Free energy of the lattice gas on the Cairo pentagonal lattice with two types of bond

The infinite Cairo pentagonal lattice has sites A to F in each cell (x,y). With a bare letter meaning cell 0, the bonds of type 1 are the translates of A–B, A–C, A–E(0,−1), B–C(1,0), B–D, B–F(0,−1), C–E, D–E and E–F(−1,0); those of type 2 are the translates of D–F. Each site holds n = 0 or 1 particles. The Boltzmann weight has a factor (1/3)^(nᵢnⱼ) for each bond of type 1, 8^(nᵢnⱼ) for each bond of type 2 and 8^nᵢ for each site. Z sums these weights on a box of N sites with free boundaries. Bound p = lim (ln Z)/N, which is −βf per site.

Bounds are rounded outwards (lower ones down, upper ones up). Gaps and percentages come from the printed numbers.

Give the states 0, 1 independent probabilities (2/7, 5/7) on A and C; (5/6, 1/6) on B and E; (1/37, 36/37) on D and F. By Gibbs–Bogoliubov, p is at least any state's entropy plus its mean log weight, here 0.39103 + 0.27251 ln(1/3) + 0.15778 ln 8 + 0.61798 ln 8, so p ≥ 1.7047.

Order the sites by y, then x, then letter, and write the weight as a product of one factor W per site, which depends on that site and on a few earlier ones, its shield. Summing over the last site turns its W into a number R(shield), and so on backwards, so each site multiplies Z by between min R and max R. Moving a positive factor from some sites in one W to their translates in another leaves p unchanged, and can make R more even. Each site is numbered 0, and its shield 1, 2, … is the first k of its list, but always includes those before the semicolon, with which it interacts.
A: E(0,−1); F(0,−1), B(−1,0), F(−1,0), E(1,−1), F(1,−1), E(2,−1), E(−1,0), F(2,−1)
B: A, F(0,−1); F(−1,0), E(1,−1), F(1,−1), B(−1,0), E(2,−1), F(2,−1), E(−1,0)
C: A, B(−1,0); F(−1,0), B, E(−1,0), F(1,−1), E(1,−1), F(−2,0), E(2,−1)
D: B; F(−1,0), C, F(1,−1), E(1,−1), E(−1,0), E(2,−1), F(2,−1), F(−2,0)
E: D, C, F(−1,0); E(−1,0), B, F(1,−1), E(1,−1), F(−2,0), E(−2,0)
F: D; E, B, F(1,−1), E(1,−1), F(−1,0), E(2,−1), E(−1,0), F(2,−1)

With nothing moved, only the sites that interact with site 0 matter.
A: W = (1/3)^(n₀n₁) · 8^n₀, so R(0) = 1 + 8 = 9, R(1) = 1 + 8/3 = 11/3.
B: W = (1/3)^(n₀n₁ + n₀n₂) · 8^n₀, so R(00) = 1 + 8 = 9, R(01) = R(10) = 1 + 8/3 = 11/3, R(11) = 1 + 8/9 = 17/9.
C: W = (1/3)^(n₀n₁ + n₀n₂) · 8^n₀, so R(00) = 1 + 8 = 9, R(01) = R(10) = 1 + 8/3 = 11/3, R(11) = 1 + 8/9 = 17/9.
D: W = (1/3)^(n₀n₁) · 8^n₀, so R(0) = 1 + 8 = 9, R(1) = 1 + 8/3 = 11/3.
E: W = (1/3)^(n₀n₁ + n₀n₂ + n₀n₃) · 8^n₀, so R(000) = 1 + 8 = 9, R(001) = R(010) = R(100) = 1 + 8/3 = 11/3, R(011) = R(101) = R(110) = 1 + 8/9 = 17/9, R(111) = 1 + 8/27 = 35/27.
F: W = 8^(n₀ + n₀n₁), so R(0) = 1 + 8 = 9, R(1) = 1 + 64 = 65.
Hence 11/3 × 17/9 × 17/9 × 11/3 × 35/27 × 9 ≤ e^(6p) ≤ 9 × 9 × 9 × 9 × 9 × 65, and 1.054 ≤ p ≤ 2.527.

At k = 1, move factors from 1 of A to 0 of E; 1 of B to 0 of A; 2 of B to 0 of F; 1 of C to 0 of A; 2 of C to 0 of B; 1 of D to 0 of B; 2 of E to 0 of C; 1 of E to 0 of D; 3 of E to 0 of F and 1 of F to 0 of D.
A: W = (1/3)^(n₀n₁) · 8^n₀ · (51/26)^n₁ · (11/16)^n₀ · (18/35)^n₀, so R(0) = 1 + 99/35 = 134/35, R(1) = 51/26 + 1683/910 = 1734/455.
B: W = (1/3)^(n₀n₁ + n₀n₂) · 8^n₀ · (16/11)^(n₁ + n₂) · (18/35)^n₀ · (6/17)^n₀, so R(00) = 1 + 1.452 = 2.452, R(01) = R(10) = 1.455 + 0.704 = 2.159, R(11) = 2.116 + 0.341 = 2.457.
C: W = (1/3)^(n₀n₁ + n₀n₂) · 8^n₀ · (35/18)^(n₁ + n₂) · (11/18)^n₀, so R(00) = 1 + 4.889 = 5.889, R(01) = R(10) = 1.944 + 3.169 = 5.113, R(11) = 3.781 + 2.054 = 5.835.
D: W = (1/3)^(n₀n₁) · 8^n₀ · (17/6)^n₁ · (11/18)^n₀ · (32/5)^n₀, so R(0) = 1 + 31.29 = 32.29, R(1) = 2.83 + 29.55 = 32.38.
E: W = (1/3)^(n₀n₁ + n₀n₂ + n₀n₃) · 8^n₀ · (26/51)^n₀ · (18/11)^(n₁ + n₂ + n₃), so R(000) = 1 + 4.078 = 5.078, R(001) = R(010) = R(100) = 1.636 + 2.225 = 3.861, R(011) = R(101) = R(110) = 2.678 + 1.213 = 3.891, R(111) = 4.382 + 0.662 = 5.044.
F: W = 8^(n₀ + n₀n₁) · (11/16)^n₀ · (11/18)^n₀ · (5/32)^n₁, so R(0) = 1 + 121/36 = 157/36, R(1) = 5/32 + 605/144 = 1255/288.
Hence, rounding outwards, 1734/455 × 2.158 × 5.113 × 32.28 × 3.860 × 1255/288 ≤ e^(6p) ≤ 134/35 × 2.458 × 5.889 × 32.39 × 5.079 × 157/36, and 1.672 ≤ p ≤ 1.766.

Next, arbitrary moved factors are optimized for each side separately, the lower one by a local search. The upper bound is then the Markov entropy decomposition, which replaces the entropy per site by that of a site given its shield. Gaps are relative to Δ = p − 1.4075, the gain over uniformly random states, which is 0.317 at the midpoint of the best bounds.
k | shield states | p ≥ | p ≤ | gap/Δ | time
1 | 22 | 1.717 | 1.734 | 5.4% | 0.2 s
2 | 28 | 1.718 | 1.730 | 3.8% | 0.2 s
3 | 48 | 1.7228 | 1.7259 | 0.98% | 0.2 s
4 | 96 | 1.72448 | 1.72513 | 0.21% | 0.2 s
5 | 192 | 1.72484 | 1.72498 | 0.044% | 0.3 s
6 | 384 | 1.724886 | 1.724915 | 0.0091% | 0.6 s
7 | 768 | 1.724891 | 1.724902 | 0.0035% | 2 s
8 | 1,536 | 1.7248949 | 1.7248974 | 0.00079% | 6 s
9 | 3,072 | 1.72489588 | 1.72489644 | 0.00018% | 23 s

The Bethe approximation, 1.7249050, lies 0.0027% of Δ above the best upper bound. At k = 6, the upper bound is 2.527 with nothing moved, 1.73342 with one-site factors, 1.724940 with pairs and 1.724915 with triples, as with all factors.

The local distribution that attains the k = 9 upper bound has, uncertified, ⟨nᵢnⱼ⟩ = 0.174 on type 1, ⟨nᵢnⱼ⟩ = 0.937 on type 2 and ⟨nᵢ⟩ = 0.617, against 0.182, 0.947 and 0.618 in the product state. With the weight 8^(nᵢ) changed to w^(nᵢ), w = 4000/501 gives p ≤ 1.72366312 and w = 1002/125 gives p ≤ 1.72613008. As p is convex in ln w, with slope ⟨nᵢ⟩, chords to p ≥ 1.72489588 prove 0.61699 ≤ ⟨nᵢ⟩ ≤ 0.61772, averaged over sites.